Borromean windows of AABB and its parts, in barrier-ringed wells

Particles move in the three-dimensional continuum at zero total momentum, with H = Σkᵢpᵢ² + gΣxᵢⱼ v(rᵢⱼ), p = −i∇ and v(r) = −exp(−r²) + 0.1 exp(−(r/2)²). Here k = ħ²/2m is 1 for A and 1 for B, and x is 0.5 for AA, 1 for AB and 0.8 for BB. Like particles are bosons. For AAB, ABB and AABB, numbered as written, bound the critical g above which H has negative spectrum. Which can be bound while none of their parts is?

Bounds are rounded outwards (lower ones down, upper ones up), which can only narrow a proved window. The table's ratios come from the printed bounds, and are also rounded outwards.

Counting nodes at zero energy shows that p² + gv first binds at g₀ ∈ [3.879, 3.8791]. So a pair binds at g₀(kᵢ + kⱼ)/x, which is in [15.516, 15.517] for AA, [7.758, 7.759] for AB and [9.697, 9.698] for BB.
If the kinetic energy T is at least Σaᵢⱼpᵢⱼ², with each pᵢⱼ conjugate to rᵢⱼ, then H ≥ 0 for g ≤ g₀ min(a/x). The naive shares (kᵢ + kⱼ)/(number of bodies − 1) drop each pair's overall motion, and Hall and Post's (kᵢ + kⱼ)(mᵢ + mⱼ)/Σm do not. Better still, take a simplex with squared edges Dᵢⱼ, put (Dⱼₗ − Dᵢₗ)/2Dᵢⱼ of each spectator's pₗ into pᵢⱼ, match T whenever pᵢ = −pⱼ and the rest vanish, and tune D until a is nearly proportional to x. Shares and their equations are exact rationals, used unrounded, and decimals of a/x are rounded down. In the other direction, a trial state has negative energy above g = ⟨T⟩/⟨−Σxv⟩.

AAB. For AA and AB, the naive a/x = (2, 1) gives 3.879, and Hall and Post's (8/3, 4/3) gives 5.172. Edges D₁₂ = 26 and D₁₃ = 21 give p₁₂ = (p₁ − p₂)/2 and p₁₃ = (p₁ − p₃)/2 − (5/42)p₂. Matching needs
a₁₂ + (338/441) a₁₃ = 2
(1/4) a₁₂ + (505/441) a₁₃ = 2
so T = (668/841) p₁₂² + (1323/841) (p₁₃² + p₂₃²). Now a/x ≥ (1.588, 1.573), and nothing binds up to 6.101. A Gaussian with ⟨r²⟩ ≈ (2.35, 1.92) has ⟨T⟩ ≤ 4.441 and ⟨Σxv⟩ ≤ −0.5393, so its energy is negative from g = 8.235.

ABB. For AB and BB, the naive a/x = (1, 5/4) gives 3.879, and Hall and Post's (4/3, 5/3) gives 5.172. Edges D₁₂ = 21 and D₂₃ = 23 give p₁₂ = (p₁ − p₂)/2 + (1/21)p₃ and p₂₃ = (p₂ − p₃)/2. Matching needs
1.2046 a₁₂ + (1/4) a₂₃ ≈ 2
0.5998 a₁₂ + a₂₃ ≈ 2
so T ≈ 1.422 (p₁₂² + p₁₃²) + 1.147 p₂₃². Now a/x ≥ (1.422, 1.433), and nothing binds up to 5.515. A Gaussian with ⟨r²⟩ ≈ (1.95, 2.11) has ⟨T⟩ ≤ 4.510 and ⟨Σxv⟩ ≤ −0.6061, so its energy is negative from g = 7.442.

AABB. For AA, AB and BB, the naive a/x = (4/3, 2/3, 5/6) gives 2.586, and Hall and Post's (2, 1, 5/4) gives 3.879. Edges D₁₂ = 70, D₁₃ = 62 and D₃₄ = 61 give p₁₂ = (p₁ − p₂)/2, p₁₃ = (p₁ − p₃)/2 − (2/31)p₂ − (1/124)p₄ and p₃₄ = (p₃ − p₄)/2. Matching needs
a₁₂ + 1.2747 a₁₃ ≈ 2
(1/4) a₁₂ + 1.4510 a₁₃ + (1/4) a₃₄ ≈ 2
0.9680 a₁₃ + a₃₄ ≈ 2
so T ≈ 0.5682 p₁₂² + 1.123 (p₁₃² + p₁₄² + p₂₃² + p₂₄²) + 0.9127 p₃₄². Now a/x ≥ (1.136, 1.123, 1.140), and nothing binds up to 4.356. A Gaussian with ⟨r²⟩ ≈ (2.21, 1.97, 1.96) has ⟨T⟩ ≤ 6.750 and ⟨Σxv⟩ ≤ −1.147, so its energy is negative from g = 5.885.

Sums of correlated Gaussians (their number and time in brackets) give upper bounds. The last column is the critical g relative to the g at which one of the cluster's pairs first binds, so it is at most 1.
cluster | critical g ≥ | ≤, small basis | ≤, large basis | ratio
AAB | 6.101 | 7.029 (8, 0.1 s) | 7.012 (32, 1.2 s) | [0.786, 0.904]
ABB | 5.515 | 6.433 (8, 0.2 s) | 6.420 (32, 1.1 s) | [0.710, 0.828]
AABB | 4.356 | 5.305 (10, 0.5 s) | 5.298 (48, 8.7 s) | [0.561, 0.683]
AAB is bound with no bound part for 7.012 < g ≤ 7.758. ABB is bound with no bound part for 6.420 < g ≤ 7.758. AABB is bound with no bound part for 5.298 < g ≤ 5.515.